Moment hierarchy for the spin-1/2 XY model on the pendant-spin prismatic pentagonal lattice, J = (1, 1, 1, 1, 1)

Spins 1/2 with Pauli matrices X, Y, Z sit on the infinite prismatic pentagonal lattice with one extra site hanging from every site. Its 2D cell has six sites (A, B1, B2, C1, C2, D), and B2(−1,0) is B2 shifted by (−1,0) cells. Each cell's eight bonds form five symmetry classes:
class 1, J₁ = 1: B1–B2, B1–B2(−1,0) (making chains)
class 2, J₂ = 1: A–B1, A–B2(0,−1) (making three-site paths)
class 3, J₃ = 1: A–A(1,0) (making chains)
class 4, J₄ = 1: B1–C1, B2–C2 (to the pendant sites, making dimers)
class 5, J₅ = 1: A–D (to the pendant sites, making dimers)
H = Σ J (XᵢXⱼ + YᵢYⱼ) counts each bond once. Bound the ground-state energy per site, e.

Bounds and proved ranges are rounded outwards (lower ends down, upper ends up). Gaps and percentages come from the printed numbers.

Let t₁, t₂, t₃, t₄, t₅ be the means of ⟨XX + YY⟩ over each class. Then e = (1/3)t₁ + (1/3)t₂ + (1/6)t₃ + (1/3)t₄ + (1/6)t₅. Averaged over spin rotations about z, a bond has ⟨XX⟩ = ⟨YY⟩ = t/2. Squares give a first bound. Products are symmetrized, so that anticommuting strings cancel, and a string outside H is bounded by ±1.
Call A site 0 and B1, B2(0,−1), A(1,0), A(−1,0), D sites 1 to 5, with T₁ = X₀X₁+X₀X₂+Y₀Y₁+Y₀Y₂, T₂ = X₀X₃+X₀X₄+Y₀Y₃+Y₀Y₄ and T₃ = X₀X₅+Y₀Y₅. For V = 4.7 + 0.5 T₁ + 0.5 T₂ + T₃,
  0 ≤ V² = 22.09 + 4.7 T₁ + 4.7 T₂ + 9.4 T₃ + 0.25 T₁² + 0.5 T₁T₂ + T₁T₃ + 0.25 T₂² + T₂T₃ + T₃².
On average T₁ = 2t₂, T₂ = 2t₃, T₃ = t₅, T₁² ≤ 12, T₁T₂ ≤ 8, T₁T₃ ≤ 4, T₂² ≤ 12, T₂T₃ ≤ 4 and T₃² ≤ 4, so 9.4 t₂ + 9.4 t₃ + 9.4 t₅ ≥ −44.09.
Call B1 site 0 and B2, B2(−1,0), A, C1 sites 1 to 4, with T₁ = X₀X₁+X₀X₂+Y₀Y₁+Y₀Y₂, T₂ = X₀X₃+Y₀Y₃ and T₃ = X₀X₄+Y₀Y₄. For V = 4 + 0.5 T₁ + 0.5 T₂ + T₃,
  0 ≤ V² = 16 + 4T₁ + 4T₂ + 8T₃ + 0.25 T₁² + 0.5 T₁T₂ + T₁T₃ + 0.25 T₂² + T₂T₃ + T₃².
On average T₁ = 2t₁, T₂ = t₂, T₃ = t₄, T₁² ≤ 12, T₁T₂ ≤ 4, T₁T₃ ≤ 4, T₂² ≤ 4, T₂T₃ ≤ 2 and T₃² ≤ 4, so 8t₁ + 4t₂ + 8t₄ ≥ −32.
Multiplying by 0.01773 and 1/24 and adding gives e ≥ −2.11505 + R, with the remainder R = 0.000005 t₂ + 0.000005 t₃ + 0.000005 t₅ (rounded away from zero). Since t₂ ≥ −2, t₃ ≥ −2 and t₅ ≥ −2, R ≥ −0.00003. So e ≥ −2.1151.

Any state bounds e from above. These repeat a unit along the given cell vectors, perhaps with commuting or disjoint gates on top, so that interval arithmetic can evaluate them on the infinite lattice.
optimized unit | repeated by | e ≤
24 unentangled spins | (2,0) (1,−2) | −1.1380
24 spins with 32 commuting gates exp(−iθSᶻSᶻ), one a bond, in local axes | (2,0) (1,−2) | −1.2753
one 16-site and one 8-site cluster | (2,0) (1,−2) | −1.2853
two 12-site clusters joined by four 4-site gates | (2,0) (0,2) | −1.3044

The matrix ⟨P†Q⟩ over any list of operators is positive semidefinite in every state. A ground state averaged over symmetries keeps its energy, so entries can be equated under translations and 4 point operations, and many vanish or coincide by spin symmetries and time reversal. Optimizing over the remaining entries, or moments, is a semidefinite program, whose dual certificate is verified in interval arithmetic. Lists are centred on A, B1, C1 and D, with 1 included, and reach is the sum of an operator's sites' distances from the centre, in bonds. For example, with A, B1, A(1,0), D as sites 0 to 3, the matrix's real part includes
P \ Q | X₀ | X₁ | X₂ | iZ₀Y₂ | iZ₀Y₃
X₀ | 1 | (1/2)t₂ | (1/2)t₃ | (1/2)t₃ | (1/2)t₅
X₁ | (1/2)t₂ | 1 | ⟨X₁X₂⟩ | 0 | 0
X₂ | (1/2)t₃ | ⟨X₁X₂⟩ | 1 | −⟨Z₀Z₂⟩ | 0
iZ₀Y₂ | (1/2)t₃ | 0 | −⟨Z₀Z₂⟩ | 1 | ⟨Y₂Y₃⟩
iZ₀Y₃ | (1/2)t₅ | 0 | 0 | ⟨Y₂Y₃⟩ | 1

rung | operators added (how many at each centre) | moments | e ≥ | relative gap to −1.3044 | uncertified t₁, t₂, t₃, t₄, t₅ | seconds
1 | X, Y, Z to reach 1 (18+15+6+6); H's own bond strings to reach 1 (10+8+2+2) | 28 | −1.8857 | 45% | −1.41, −1.41, −1.41, −1.41, −1.41 | <0.1
2 | X, Y, Z to reach 2 (60+45+15+18); H's own bond strings to reach 4 (46+34+8+10) | 244 | −1.6507 | 27% | −1.28, −1.11, −1.03, −1.34, −1.40 | 0.1
3 | other Pauli strings on bonds to reach 1 (35+28+7+7) | 284 | −1.4561 | 12% | −0.95, −0.86, −0.82, −1.45, −1.40 | 0.2
4 | products of spins two steps apart to reach 2 (216+144+27+36) | 1282 | −1.4363 | 10% | −0.88, −0.83, −0.81, −1.48, −1.42 | 2
5 | three-spin products to reach 2 (270+162+0+0) | 1282 | −1.4172 | 8.6% | −0.84, −0.78, −0.78, −1.51, −1.46 | 2
6 | H's own bond strings to reach 6 (106+80+34+46); other Pauli strings on bonds to reach 4 (161+119+28+35); products of spins two steps apart to reach 3 (288+198+27+36); three-spin products to reach 3 (648+432+81+108) | 4109 | −1.3896 | 6.5% | −0.81, −0.75, −0.72, −1.51, −1.48 | 34
Three-spin products live on connected triples.

Starting from rung 5's −1.4172, each group of operators is either dropped or extended by one shell, and the extensions' gains were used to choose rung 6:
operators | e ≥ if dropped | next reach (how many) | moments | e ≥ if extended
X, Y, Z | −1.4172 | 3 (132+102+45+60) | 2608 | −1.4006
H's own bond strings | −1.4212 | 5 (94+72+28+38) | 1997 | −1.4134
other Pauli strings on bonds | −1.4183 | 3 (133+98+28+35) | 2306 | −1.4049
products of spins two steps apart | −1.4387 | 3 (288+198+27+36) | 1828 | −1.4099
three-spin products | −1.4363 | 3 (648+432+81+108) | 2293 | −1.3972
Dropping products of spins two steps apart costs most, 0.0215 or 19% of that rung's gap. Of the extensions that were run, that of three-spin products gains most, 0.02 or 18% of that rung's gap. Adding other Pauli strings on bonds gained 0.1946 at first, but only 0.0011 of that is lost by dropping them now.

Rung 6 raises the −2.1151 worked out above to −1.3896, with a separate certificate that isn't printed. So −1.3896 ≤ e ≤ −1.3044, which is 0.1664 to 0.2516 below the unentangled state's −1.1380. Minimizing and maximizing a mean under rung 5 and e ≤ −1.3044 bounds it too.
symmetry-averaged mean | rung 6, uncertified | best trial state | proved range
t₁ | −0.812 | −0.780 | −1.276 to −0.143
t₂ | −0.751 | −0.627 | −1.305 to −0.106
t₃ | −0.716 | −0.632 | not run
t₄ | −1.510 | −1.474 | not run
t₅ | −1.475 | −1.433 | −1.941 to −0.496
XX on A–C1 (2 steps) | 0.351 | not run | −0.080 to 0.624
XX on A–D(1,0) (2 steps) | 0.338 | not run | −0.354 to 0.642
XX on A–C2 (3 steps) | −0.183 | not run | −0.557 to 0.300
XX on A–C1(1,0) (3 steps) | −0.081 | not run | not run
XX on A–C2(1,0) (4 steps) | 0.006 | not run | not run

At other values of J₄, rung 5 and a state with commuting gates, its repeating unit and angles chosen afresh for each row, give these bounds, beside some of the rung's uncertified means:
J₄ | e ≥ | e ≤ | relative gap | t₄ | XX on A–C1
0.25 | −1.0902 | −0.9763 | 12% | −1.03 | 0.36
0.5 | −1.1855 | −1.0670 | 11% | −1.24 | 0.37
0.75 | −1.2958 | −1.1666 | 11% | −1.40 | 0.37
1.25 | −1.5471 | −1.3929 | 11% | −1.60 | 0.36
1.5 | −1.6835 | −1.5197 | 11% | −1.67 | 0.34
2 | −1.9705 | −1.8063 | 9.1% | −1.77 | 0.31